Nucleation of superconductivity at a surface in a reversing magnetic field

The linearized Ginzburg–Landau operator H = −∂²/∂x² + (−i∂/∂y − A(x))² + V(x) acts in the continuum half-plane, with ∂ψ/∂x = 0 at x = 0. The field B = A′ is −0.5 for 0 < x < 1, −0.5 for 1 < x < 3 and 1 for x > 3, and A(0) = 0. V is 0.5 for 1 < x < 3, and otherwise 0. Enclose E, the bottom of the spectrum.

Bounds are rounded outwards (lower ones down, upper ones up), and the least values of G and the parabolas' minima are rounded down. Gaps come from the printed numbers.

Here A = −½x, −½x and x − 4.5 in turn. For ψ = e^(iky)f(x), the potential for f is (A − k)² + V, with lowest level E(k).

From above, take f = 55 + 12x − 4x² on 0 < x < 5.5, and 0 elsewhere.
x | ∫f² | ∫f′² | ∫Af² | ∫A²f²
0 to 1 | 53483/15 | 208/3 | −55859/60 | 132869/420
1 to 3 | 114286/15 | 224/3 | −111862/15 | 1661039/210
3 to 5.5 | 18875/6 | 3880/3 | −60125/24 | 474125/168
The best k is ⟨A⟩ ≈ −0.7602, with energy 0.1003 + 0.7710 − 0.5779 + 0.2658 (the last from V), so E ≤ 0.560.

At k = −0.5, for any continuous F, expanding ∫(f′ + Ff)² ≥ 0 bounds E(k) by the least of G = F′ − F² + (A + 0.5)² + V.
x | F | G | least
0 to 0.25 | 0.28x | 0.53 − 0.5x + 0.1716x² | 0.415
0.25 to 0.5 | −0.02 + 0.36x | 0.6096 − 0.4856x + 0.1204x² | 0.396
0.5 to 0.75 | −0.06 + 0.44x | 0.6864 − 0.4472x + 0.0564x² | 0.382
0.75 to 1 | −0.15 + 0.56x | 0.7875 − 0.332x − 0.0636x² | 0.391
1 to 1.25 | 0.33 + 0.08x | 0.7211 − 0.5528x + 0.2436x² | 0.407
1.25 to 1.5 | 0.33 + 0.08x | 0.7211 − 0.5528x + 0.2436x² | 0.410
1.5 to 1.75 | 0.39 + 0.04x | 0.6379 − 0.5312x + 0.2484x² | 0.400
1.75 to 2 | 0.53 − 0.04x | 0.4291 − 0.4576x + 0.2484x² | 0.389
2 to 2.25 | 0.77 − 0.16x | −0.0029 − 0.2536x + 0.2244x² | 0.387
2.25 to 2.5 | 1.13 − 0.32x | −0.8469 + 0.2232x + 0.1476x² | 0.402
2.5 to 2.75 | 1.73 − 0.56x | −2.8029 + 1.4376x − 0.0636x² | 0.393
2.75 to 3 | 2.5 − 0.84x | −6.34 + 3.7x − 0.4556x² | 0.389
3 to 3.25 | 0.46 − 0.16x | 15.6284 − 7.8528x + 0.9744x² | 0.398
3.25 to 3.5 | −0.58 + 0.16x | 15.8236 − 7.8144x + 0.9744x² | 0.409
above 3.5 | −2.47 + 0.7x | 10.5991 − 4.542x + 0.51x² | 0.486
The boundary term has the right sign, as F(0) = 0 ≥ 0, so E(−0.5) ≥ 0.382, against an uncertified estimate of 0.467.

Outside −4 ≤ k ≤ 2.5, |A − k| ≥ 2.5 for 0 ≤ x ≤ 3. Any zero of A − k then has 2.5 magnetic lengths of uniform field on each side. Cut out with Neumann ends, that oscillator starts above 0.98|B|, and the potential is higher everywhere else, so E(k) ≥ 0.98. In between, E(k) − k² is a minimum of functions linear in k, so it's concave and lies above its chords. Fine step potentials bound E(k) at each node:
k | E(k) ≥ | parabola below E back to the last node (rounded) | its minimum
−4 | 9.021 | – | –
−1 | 0.595 | k² + 2.1913k + 1.7863 | 0.585 at −1.10
−0.6 | 0.474 | k² + 1.2975k + 0.8925 | 0.471 at −0.65
−0.5 | 0.466 | k² + 1.0200k + 0.7260 | 0.465 at −0.51
−0.4 | 0.471 | k² + 0.9500k + 0.6910 | 0.465 at −0.48
0 | 0.633 | k² + 0.8050k + 0.6330 | 0.471 at −0.4
0.4 | 0.990 | k² + 0.4925k + 0.6330 | 0.633 at 0
1.2 | 0.999 | k² − 1.5888k + 1.4655 | 0.834 at 0.79
2.5 | 0.999 | k² − 3.7000k + 3.9990 | 0.576 at 1.85
The weakest stretch, −0.5 to −0.4, gives E ≥ 0.465.

Finite elements at k = −0.484 give E ≤ 0.466773. Adding nodes where the bound is weakest, with each E(k) bounded to five places:
nodes | weakest k | lower | gap/max abs(B) | seconds
2 | −0.13 | −6.0 | 6.5 | 0.5
4 | −0.95 | −0.28 | 0.75 | 0.9
7 | −0.62 | 0.452 | 0.015 | 1
11 | −0.48 | 0.466732 | 4.1e-5 | 2
With 11 nodes, the parabolas stay above the unrounded upper bound outside [−0.6, −0.47], so any minimizing k lies there.

At k = −0.484, ⟨x⟩ ≈ 1.14, ⟨(A − k)²⟩ ≈ 0.141 and E″ ≈ 1.2, and the regions hold 0.5657, 0.3647 and 0.0696 of the state (uncertified). The band dips at least 0.533 below the bulk Landau level 1.